A two-dimensional donor at the focus of a hard ellipse

Let r₁ and r₂ be the distances from z = −0.5 and z = 0.5 on the axis. An electron is kept to r₁ + r₂ < 5, with ψ = 0 on the boundary and H = −½∇² − 1/r₂, in effective atomic units. Enclose E, the lowest level that is odd in y, in the continuum (y, z) plane.

Bounds are rounded outwards (lower ones down, upper ones up), as are the least and greatest ratios before they are added. Gaps come from the printed numbers.

Removing the wall gives E ≥ −2/9. The disc of radius 2 about the nucleus fits inside, so a local-energy bound in it gives E ≤ 0.7608. The disc of radius 3 contains the cavity, so a local-energy bound in it gives E ≥ 0.0798.

With ξ, η = (r₁ ± r₂) and ψ = y f(ξ)g(η), 2r₁r₂(H − ε)ψ/ψ = α(ξ) + β(η), where
  αf = (1 − ξ²)f″ − 3ξf′ − (½εξ² + ξ)f,
  βg = (η² − 1)g″ + 3ηg′ + (½εη² − η)g.
For positive f and g that vanish at the wall, min α + min β ≥ 0 proves E ≥ ε, and max α + max β ≤ 0 proves E ≤ ε, since (H − ε)ψ/ψ then has one sign (Barta). Put ξ = 1 + 4t in f and η = 1 − 2t in g, with derivatives in t from now on. When a quotient's numerator and denominator are expanded in t^j(1 − t)^(n − j), it is a weighted mean of the ratios of their coefficients.

At ε = 0.35:
  αf = −(½t + t²)f″ − (0.75 + 3t)f′ − (1.175 + 5.4t + 2.8t²)f, and a finite α needs f″(1) = −(5/2)f′(1),
  f = (1 − t)(308 − 193t − 16t² + 30t³ − 5t⁴) = 308 − 501t + 177t² + 46t³ − 35t⁴ + 5t⁵,
  α = (13.85 − 0.175t − 22.65t² − 4.7t³ + 63.675t⁴ − 57t⁵ + 14t⁶)/(308 − 193t − 16t² + 30t³ − 5t⁴),
  with ratios 13.85/308 ≈ 0.04497, 82.925/1655 ≈ 0.05011, 184.225/3639 ≈ 0.05063, 179.95/4196 ≈ 0.04289, 119.675/2679 ≈ 0.04467, 47.875/899 ≈ 0.05325, 7/124 ≈ 0.05645.
  βg = −(t − t²)g″ − (1.5 − 3t)g′ − (0.825 − 1.3t − 0.7t²)g,
  g = 79 − 42t + 3t² + t³,
  β = (−2.175 − 3.65t + 11.725t² − 11.325t³ + 3.4t⁴ + 0.7t⁵)/(79 − 42t + 3t² + t³),
  with ratios −2.175/79 ≈ −0.02753, −14.525/353 ≈ −0.04115, −24.625/625 ≈ −0.03940, −19.8/548 ≈ −0.03613, −9.55/238 ≈ −0.04013, −1.325/41 ≈ −0.03232.
Since 0.0428 − 0.0412 > 0, E ≥ 0.35.

At ε = 0.359:
  αf = −(½t + t²)f″ − (0.75 + 3t)f′ − (1.1795 + 5.436t + 2.872t²)f,
  f = (1 − t)(433 − 262t − 35t² + 48t³ − 8t⁴) = 433 − 695t + 227t² + 83t³ − 56t⁴ + 8t⁵,
  α = (10.5265 − 6.009t + 8.9385t² − 67.892t³ + 129.028t⁴ − 94.368t⁵ + 22.976t⁶)/(433 − 262t − 35t² + 48t³ − 8t⁴),
  with ratios 10.5265/433 ≈ 0.0243, 57.15/2336 ≈ 0.0245, 136.791/5150 ≈ 0.0266, 118.302/5948 ≈ 0.0199, 76.7905/3801 ≈ 0.0202, 28.88/1276 ≈ 0.0226, 3.2/176 ≈ 0.0182.
  βg = −(t − t²)g″ − (1.5 − 3t)g′ − (0.8205 − 1.282t − 0.718t²)g,
  g = 50 − 26t + t² + t³,
  β = (−2.025 + 2.433t − 0.7525t² − 3.2065t³ + 2t⁴ + 0.718t⁵)/(50 − 26t + t² + t³),
  with ratios −2.025/50 ≈ −0.0405, −7.692/224 ≈ −0.0343, −11.2705/397 ≈ −0.0284, −11.116/348 ≈ −0.0319, −7.0635/151 ≈ −0.0468, −0.833/26 ≈ −0.0320.
Since 0.027 − 0.028 < 0, E ≤ 0.359.

Polynomials fitted to flatten α and β do better, and are checked exactly. Numerical solutions guide the fits and each ε. The ranges are taken at ε ≈ E, and gaps are relative to the rise 0.577 above the free level. Degrees 2 and 3 gave no enclosure.
degree | range of α | range of β | lower | upper | relative gap | seconds
4 | 0.040 | 3.0e-5 | 0.346 | 0.369 | 0.040 | 0.2
6 | 2.8e-4 | 5.8e-9 | 0.35437 | 0.35450 | 2.3e-4 | 0.1
8 | 8.4e-7 | 1.7e-11 | 0.35443807 | 0.35443842 | 6.1e-7 | 0.2
11 | 1.6e-11 | 7.0e-16 | 0.3544382481790 | 0.3544382481875 | 1.5e-11 | 0.2
α and β approach the separation constants 0.03587 and −0.03587 (uncertified).

Scaling the wall and both foci together:
focus's z | lower | upper
0.35 | 1.27700 | 1.27701
0.45 | 0.55112 | 0.55113
0.5 | 0.35443 | 0.35444
0.7 | −0.01553 | −0.01552